Squares of spin sums for a Heisenberg magnet on a square with a triangular roof

Site i has spin sᵢ and spin vector Sᵢ (ħ = 1). Enclose the lowest eigenvalue E₀ of
  (a) H = S₁·S₂ + S₁·S₄ + S₁·S₅ + S₂·S₃ + S₂·S₅ + S₃·S₄, with spin 2 on sites 1, 2 and 5; 5/2 on sites 3 and 4
  (b) H = 2S₁·S₂ + 2S₁·S₄ + 3S₁·S₅ + 2S₂·S₃ + 3S₂·S₅ + S₃·S₄, with all spins 2
  (c) H = 2S₁·S₂ + 2S₁·S₄ + 2S₁·S₅ + S₂·S₃ + S₂·S₅ + S₃·S₄, with all spins 2

Bounds are rounded outwards (lower ones down, upper ones up). Percentages come from the rounded numbers as printed, and those for product states are rounded up.

(a) Each Sᵢ² is a number, so any diagonal may be added to the matrix of couplings. The diagonal (2, 2, 2, 2, 1) makes it positive semidefinite:
  2H + 2S₁² + 2S₂² + 2S₃² + 2S₄² + S₅² = (S₁ + S₂ + S₅)² + (S₁ + S₄)² + (S₂ + S₃)² + (S₃ + S₄)².
So E₀ ≥ −[2·6 + 2·6 + 2·(35/4) + 2·(35/4) + 6]/2 = −65/2 = −32.5. Not every square can vanish:
  (S₁ + S₄)² ≥ 3/4, as its spin is at least 1/2.
  (S₂ + S₃)² ≥ 3/4, as its spin is at least 1/2.
This adds [3/4 + 3/4]/2, and E₀ ≥ −127/4 = −31.75.

For an upper bound, take coherent spins in a plane, with sites 1 to 5 at 0°, 150°, 0°, 180°, 240°. Each bond gives its coupling times sᵢsⱼ times a cosine. Leaving out any zeros, ⟨H⟩ = 4·(−√3/2) + 5·(−1) + 4·(−1/2) + 5·(−√3/2) + (25/4)·(−1) = −53/4 − 9√3/2 ≤ −21.0442. For classical vectors of lengths sᵢ the same identity gives H ≥ −45/2, so no product state is more than 7.0% deeper.

To do better, take the state with
  S₂ + S₄ (spin 9/2) and S₁ + S₃ (spin 9/2) coupled to spin 0, with scalar product −99/4
  S₅ᶻ = 2
In a group of sites at its largest spin p, Sᵢ acts as sᵢ/p times the group's spin, and an inner bond gives sᵢsⱼ. A bond between separate factors of the state gives ⟨Sᵢᶻ⟩⟨Sⱼᶻ⟩. This gives ⟨H⟩ = −44/9 − 55/9 − 55/9 − 275/36 = −99/4 = −24.75.

Hence −31.75 ≤ E₀ ≤ −24.75, a gap of 28% of the trial energy's depth below the spectrum's mean (at 0). Numerically (uncertified) E₀ ≈ −26.5049, so the lower bound has 75% of the slack.

(b) The diagonal (4, 4, 3, 3, 4) makes the couplings positive semidefinite:
  2H + 4S₁² + 4S₂² + 3S₃² + 3S₄² + 4S₅² = (1/3)(2S₂ + 3S₃ + S₄)² + (1/6)(3S₁ − S₂ + 4S₄)² + (1/4)(3S₁ + 3S₂ + 4S₅)² + (1/4)(S₁ + S₂)².
So E₀ ≥ −[4·6 + 4·6 + 3·6 + 3·6 + 4·6]/2 = −54. Also
  (3S₁ + 3S₂ + 4S₅)² ≥ 6. With A = S₁ + S₂ and B = S₅ it equals 12(A + B)² − 3A² + 4B², which is least when A + B, A and B have the spins 0, 2 and 2.
This adds [(1/4)·6]/2, and E₀ ≥ −213/4 = −53.25.

For an upper bound, take coherent spins in a plane, with sites 1 to 5 at 0°, 120°, 330°, 180°, 240°. Then ⟨H⟩ = 8·(−1/2) + 8·(−1) + 12·(−1/2) + 8·(−√3/2) + 12·(−1/2) + 4·(−√3/2) = −24 − 6√3 ≤ −34.3923. For classical vectors the same identity gives H ≥ −36, so no product state is more than 4.7% deeper.

To do better, take the state with
  S₃ + S₅ (spin 4) and S₂ coupled to spin 2 up, with scalar product −10 and ⟨S₂ᶻ⟩ = −4/3, ⟨S₃ᶻ⟩ = ⟨S₅ᶻ⟩ = 5/3
  the singlet S₁·S₄ = −6
The moments follow from a rule: if spins p and q are coupled to total spin S with Sᶻ = S, the first has the mean z component [S(S+1) + p(p+1) − q(q+1)]/(2S + 2). This gives ⟨H⟩ = 2·(−6) + 2·(−5) + 3·(−5) = −37.

Hence −53.25 ≤ E₀ ≤ −37, a gap of 44% of the trial energy's depth below the spectrum's mean (at 0). Numerically E₀ ≈ −44.9370, so the lower bound has 51% of the slack.

(c) The diagonal (6, 2, 2, 3, 1) makes the couplings positive semidefinite:
  2H + 6S₁² + 2S₂² + 2S₃² + 3S₄² + S₅² = (2S₁ + S₂ + S₅)² + 2(S₁ + S₄)² + (S₂ + S₃)² + (S₃ + S₄)².
So E₀ ≥ −[6·6 + 2·6 + 2·6 + 3·6 + 6]/2 = −42. Also
  (2S₁ + S₂ + S₅)² ≥ 4. With A = S₁ and B = S₂ + S₅ it equals 2(A + B)² + 2A² − B², which is least when the spins are 1, 2 and 3.
This adds [4]/2, and E₀ ≥ −40.

For an upper bound, take coherent spins in a plane, with sites 1 to 5 at 0°, 180°, 0°, 180°, 180°. Then ⟨H⟩ = 8·(−1) + 8·(−1) + 8·(−1) + 4·(−1) + 4 + 4·(−1) = −28. For classical vectors the same identity gives H ≥ −28, so this is a classical ground state.

To do better, take the state with
  S₂ + S₄ + S₅ (spin 6) and S₁ + S₃ (spin 4) coupled to spin 2 up, with scalar product −28 and ⟨S₁ᶻ⟩ = ⟨S₃ᶻ⟩ = −4/3, ⟨S₂ᶻ⟩ = ⟨S₄ᶻ⟩ = ⟨S₅ᶻ⟩ = 14/9
This gives ⟨H⟩ = 2·(−14/3) + 2·(−14/3) + 2·(−14/3) − 14/3 + 4 − 14/3 = −100/3 ≤ −33.3333.

Hence −40 ≤ E₀ ≤ −33.3333, a gap of 20% of the trial energy's depth below the spectrum's mean (at 0). Numerically E₀ ≈ −33.8472, so the lower bound has 92% of the slack.